13 repelling beads joined by 15 springs

Classical beads a to m move in three dimensions. Each of the springs ab, ah, bc, cd, cl, de, ef, em, fg, gh, hi, ij, jk, kl, km has the energy r²/2, and each of the 78 pairs of beads adds 1/r², r being their distance. Springs can cross. Enclose the lowest energy E₀.

Bounds are rounded outwards (lower ones down, upper ones up), the best c down, and energies in other dimensions up. Gaps come from the printed bounds.

For any w > 0, 1/r² ≥ m(w) − wr²/2 with m = √(2w), and equality at w = 2/r⁴. Giving each pair a weight w leaves Σ m(w) plus a quadratic form in the positions, with the matrix Ω = L − L(w), where L is the springs' graph Laplacian and L(w) that of the weights. So Ω ⪰ 0 proves E₀ ≥ Σ m(w).

Equal weights. The degrees are 2, 2, 3, 2, 3, 2, 2, 3, 2, 2, 3, 2, 2, and det(λ − L) = λ(λ⁴ − 9λ³ + 27λ² − 31λ + 11)²(λ⁴ − 12λ³ + 48λ² − 70λ + 26). Its lowest nonzero root, 0.5542, must cover the eigenvalue 13w of L(w), so w = 0.04263 (rounded down) and E₀ ≥ 22.77.

Paths. There are 15, 21, 24, 15, 3 pairs at graph distances D = 1, 2, 3, 4, 5. Try w = c/D⁴. By Cauchy–Schwarz a pair's r² is at most D times the sum of r² along a shortest path, so it loads each spring there by c/D³, shared equally among such paths. The loads, divided by c, are
bc ef jk: 1 + 3/8 + 5/27 + 5/64 + 1/125 = 1.6463
ah gh hi: 1 + 3/8 + 5/27 + 4/64 + 1/125 = 1.6307
cd cl de em kl km: 1 + 3/8 + (9/2)/27 + (7/2)/64 + 1/125 = 1.6044
ab fg ij: 1 + 2/8 + 5/27 + 4/64 + 1/125 = 1.5057
Loads up to 1 keep Ω ⪰ 0, so c ≈ 0.6074. The unrounded c gives m ≈ 1.1022, 0.2755, 0.1225, 0.0689, 0.0441 and E₀ ≥ 26.42. Testing Ω directly allows c = 0.7159, for 28.68.

Free weights. E is convex in the Gram matrix of the beads, so its minimum in 12 dimensions is easy to find, and its unrounded distances give the best w, here rounded down.
pairs | D | r | w | m
ab fg ij | 1 | 1.375 | 0.559 | 1.05736
ah gh hi | 1 | 1.426 | 0.483 | 0.98285
bc ef jk | 1 | 1.426 | 0.483 | 0.98285
cd cl de em kl km | 1 | 1.413 | 0.501 | 1.00100
ac eg ik | 2 | 2.536 | 0.0483 | 0.31081
ag ai gi | 2 | 2.401 | 0.0602 | 0.34699
bd bl df fm jl jm | 2 | 2.447 | 0.0557 | 0.33377
bh fh hj | 2 | 2.540 | 0.048 | 0.30984
ce ck ek | 2 | 2.475 | 0.0533 | 0.32650
dl dm lm | 2 | 2.194 | 0.0863 | 0.41545
ad al dg gm il im | 3 | 3.223 | 0.0185 | 0.19235
af aj bg bi fi gj | 3 | 3.196 | 0.0191 | 0.19545
be bk cf cj ej fk | 3 | 3.258 | 0.0177 | 0.18815
ch eh hk | 3 | 3.206 | 0.0189 | 0.19442
cm dk el | 3 | 2.725 | 0.0362 | 0.26907
ae ak cg ci ei gk | 4 | 3.517 | 0.013 | 0.16125
bf bj fj | 4 | 3.467 | 0.0138 | 0.16613
bm dj fl | 4 | 3.687 | 0.0108 | 0.14697
dh hl hm | 4 | 3.507 | 0.0132 | 0.16248
am di gl | 5 | 3.957 | 0.00815 | 0.12767
Ω has the diagonal 0.68, 0.687, 1.244, 0.609, 1.244, 0.687, 0.68, 1.311, 0.68, 0.687, 1.244, 0.609, 0.609, and exact elimination finds only the positive pivots 0.680, 0.401, 0.651, 0.328, 0.614, 0.382, 0.226, 0.181, 0.09, 0.02, 0.02, 0.003. So E₀ ≥ 29.829. Weights of 14 digits (0.02 s) give 29.852378, and with the best of 150 descents in 3D,
29.852378 ≤ E₀ ≤ 29.852379.

Relative to the upper bound, the gap is 24% with equal weights, 11% with paths, 3.9% with the best c and under 0.0001% with free weights. The relaxed optimum spans 3 dimensions (numerically), with Σx² = 19.7, 14.4, 14.4 along its principal axes. The best energies found in 1D (65.5996) and in 2D (33.5306) obey the same bound.